Josephson array at offset charge 1/4 on the tetragonal lattice: moment bootstrap

On the infinite tetragonal lattice (square layers directly above one another), each site has a phase θ and an integer charge n = −i∂/∂θ. A site has 4 in-plane bonds and 2 interlayer bonds. With ν = n − 1/4 and θ_ij = θ_i − θ_j,
H = ½ Σ ν_i² − 0.02 Σ_in-plane cos θ_ij − 0.06 Σ_interlayer cos θ_ij.
Bound the ground-state energy per site, e.

Bounds and proved ranges are rounded outwards (lower ends down, upper ends up). Gaps come from the rounded bounds.

A first lower bound is an uncertainty relation. Let C + iS = 0.02 Σ_in-plane exp i(θ − θ_j) + 0.06 Σ_interlayer exp i(θ − θ_j) around a site, so that C² + S² ≤ 0.04. For A = ν − i(0.9)S, A†A ≥ 0 reads ν² ≥ 0.9C − 0.81S². A site's energy is at least ½ν² − ½C ≥ 0.405C² − 0.05C − 0.0162, so e ≥ −0.018. Using instead ν² ≥ 1/16 and C ≤ 0.2 gives −0.06875.

Trial states give the upper bounds 1/32 from mean-field theory, which has n = 0; 0.029902 from a product of clusters of 4 sites. A pair gas starts from n = 0 everywhere, with energy 0.03125. Exciting a bond to the normalized first-order correction to its two sites costs Δ = 1, with matrix element τ = 0.01√2 and 0.03√2 on in-plane and interlayer bonds. Let ψ be the square root of a distribution that excites disjoint bonds with weight y² each, y = 0.014 and 0.042. As ψ ≥ 0 and no off-diagonal element of H is positive, other hops can be dropped, and a bond that is excited with probability w adds at most w(Δ − 2τ/y). The monomer–dimer recursion gives w ≥ 0.00019436 and 0.0017519. With 2 and 1 bonds per site that adds at most −0.002184, so e ≤ 0.029066.

The bootstrap works with the moments of a large periodic lattice's ground state, which stays a ground state when averaged over the space group, complex conjugation and the global phase. Let 1 be a neighbour of site 0 across an in-plane bond and 2 be a neighbour across an interlayer bond, with a prime for another such neighbour, and average over the choices. Products are Weyl-ordered. Then
e = ½⟨ν²⟩ − 0.04⟨cos(θ₀ − θ₁)⟩ − 0.06⟨cos(θ₀ − θ₂)⟩.
Minimizing this under constraints that the ground state obeys gives a lower bound. For any operators O, the matrix ⟨O†O′⟩ is positive (positivity), and ⟨[H, O]⟩ = 0 (stationarity). As no O can lower the energy, the matrix G(O, O′) = ½⟨O†[H, O′] + O′†[H, O]⟩ is positive too (stability). For example,
⟨[H, ν₀ exp i(θ₀ − θ₁)]⟩ = −0.01 − 0.03⟨cos(θ₁ − θ₁′)⟩ − 0.06⟨cos(θ₁ − θ₂)⟩ − ⟨ν₀ν₁ cos(θ₀ − θ₁)⟩ + ⟨ν₀² cos(θ₀ − θ₁)⟩ + 0.01⟨cos(2θ₀ − 2θ₁)⟩ + 0.03⟨cos(2θ₀ − θ₁ − θ₁′)⟩ + 0.06⟨cos(2θ₀ − θ₁ − θ₂)⟩ = 0
⟨[H, ν₀ exp i(θ₀ − θ₂)]⟩ = −0.03 − 0.04⟨cos(θ₁ − θ₂)⟩ − 0.03⟨cos(θ₂ − θ₂′)⟩ − ⟨ν₀ν₂ cos(θ₀ − θ₂)⟩ + ⟨ν₀² cos(θ₀ − θ₂)⟩ + 0.03⟨cos(2θ₀ − 2θ₂)⟩ + 0.04⟨cos(2θ₀ − θ₁ − θ₂)⟩ + 0.03⟨cos(2θ₀ − θ₂ − θ₂′)⟩ = 0
G(exp(iθ), exp(iθ)) = 1/2 + ⟨ν⟩
G(exp(−iθ), exp(−iθ)) = 1/2 − ⟨ν⟩
G(exp i(θ₀ − θ₁), exp i(θ₀ − θ₁)) = 1

The first rung is positivity for the operators 1, ν₀, and ν_j and exp ±iθ_0j for the 6 neighbours j of site 0. Later rungs add stationarity and stability, which grow with the moments in use, and these groups of operators (not counting any that the first rung has):
phases (25 operators): exp iθ within two steps
far (78 operators): ν and exp iθ_ij on bonds with an end within one step
two-step (66 operators): exp iθ_ik for two-step paths ijk that contain site 0
doubles (102 operators): exp 2iθ_ij on bonds at site 0, and exp ±i(θ_ji + θ_jk) for paths ijk that contain site 0
kicks (76 operators): exp iθ_i times 1, ν_i, ν_j or exp iθ_ij, and adjoints, on the same bonds
currents (24 operators): ν_i exp ±iθ_ij there
integers: ⟨O†N(N − 1)O′⟩ is positive for phase factors O, as N = n₀ or n₀ + n_j is a whole number
Each dual certificate is checked in interval arithmetic. Its residual is controlled by a priori bounds from ⟨ν²⟩ ≤ 0.27, which holds because e is at most the energy of n = 0.

Each row keeps the earlier constraints. Where there was a choice, the first column shows the gap that each candidate would leave, and the best was taken. Gaps to 0.029066 are relative to the best trial state's gain over the state n = 0, which is 1/32 − 0.029066 = 0.002184.
gap if added | added | moments | largest matrix | e ≥ | gap | seconds (other candidates excluded)
– | first rung | 27 | 20 | −0.011345 | 1850% | 0.02
phases 1850%, far 1802%, two-step 1584%, doubles 1617%, kicks 1461%, currents 1463%, integers 467%, stationarity 1850%, stability 1850% | integers | 141 | 20 | 0.018876 | 467% | 0.03
phases 408%, far 437%, two-step 121%, doubles 341%, kicks 37%, currents 34%, stationarity 420%, stability 455% | currents | 154 | 44 | 0.028329 | 34% | 0.08
phases 34%, far 30%, two-step 15%, doubles 22%, kicks 32%, stationarity 31%, stability 34% | two-step | 729 | 110 | 0.028739 | 15% | 1
phases 15%, far 14%, doubles 7.3%, kicks 15%, stationarity 13%, stability 15% | doubles | 1285 | 212 | 0.028907 | 7.3% | 4
phases 7.3%, far 7.0%, kicks 7.3%, stationarity 6.2%, stability 7.3% | stationarity | 1285 | 212 | 0.028930 | 6.2% | 5
phases 6.2%, far 6.0%, kicks 6.2%, stability 6.2% | far | 1842 | 290 | 0.028934 | 6.0% | 19
phases 6.0%, kicks 6.0%, stability 6.0% | phases | 1842 | 290 | 0.028934 | 6.0% | 16
kicks 6.0%, stability 6.0% | kicks | 1842 | 290 | 0.028934 | 6.0% | 19
– | stability | 2028 | 290 | 0.028934 | 6.0% | 18
The last rung has 85 stationarity equations. Its gap is 1436% without integers, 25% without currents, 17% without two-step, 12% without doubles, 7.0% without stationarity, 6.2% without far and still 6.0% without any one of kicks, phases or stability.

Some optimal moments of the first and last rungs follow. They are uncertified, and quantities at an optimum use their unrounded values. Extremizing a moment on the last rung, with the energy held below the best trial state's, proves a range for it. A dash marks a first-rung moment that isn't in e, or a range that wasn't calculated.
moment | first rung | last rung | proved range
⟨ν⟩ | – | −0.2497 | −0.2505 to −0.2477
⟨ν²⟩ | 0.0206 | 0.0678 | 0.0667 to 0.0696
⟨cos(θ₀ − θ₁)⟩ | 0.205 | 0.026 | 0.017 to 0.035
⟨cos(θ₀ − θ₂)⟩ | 0.224 | 0.065 | –
⟨ν₀ν₁⟩ | – | 0.062 | –
⟨cos(2θ₀ − 2θ₁)⟩ | – | −0.001 | –
The bounds leave open whether the mean charge ⟨n⟩ = ⟨ν⟩ + 1/4 is exactly 0. In all, 0.028934 ≤ e ≤ 0.029066. Fitted to the last rung's moments, the operator A ≈ ν₀ + 0.25 − 0.022i Σ_in-plane sin θ_0j − 0.062i Σ_interlayer sin θ_0j + 0.0002i Σ_in-plane sin 2θ_0j + 0.0017i Σ_interlayer sin 2θ_0j has ⟨A†A⟩ = 0.00018 before rounding, against 0.068 for its first term alone, so its square is a nearly tight constraint.

With integers, currents, two-step, doubles and stationarity added, at other Josephson couplings:
factor | e ≥ | trial state's e | ⟨ν⟩
1/4 | 0.0311120 | 0.0311128 | −0.25001 to −0.24999
1/2 | 0.0306933 | 0.0307011 | −0.25003 to −0.24992
2 | 0.0181 | 0.0227 | −0.26 to −0.09
4 | −0.057 | −0.032 | −0.27 to 0.19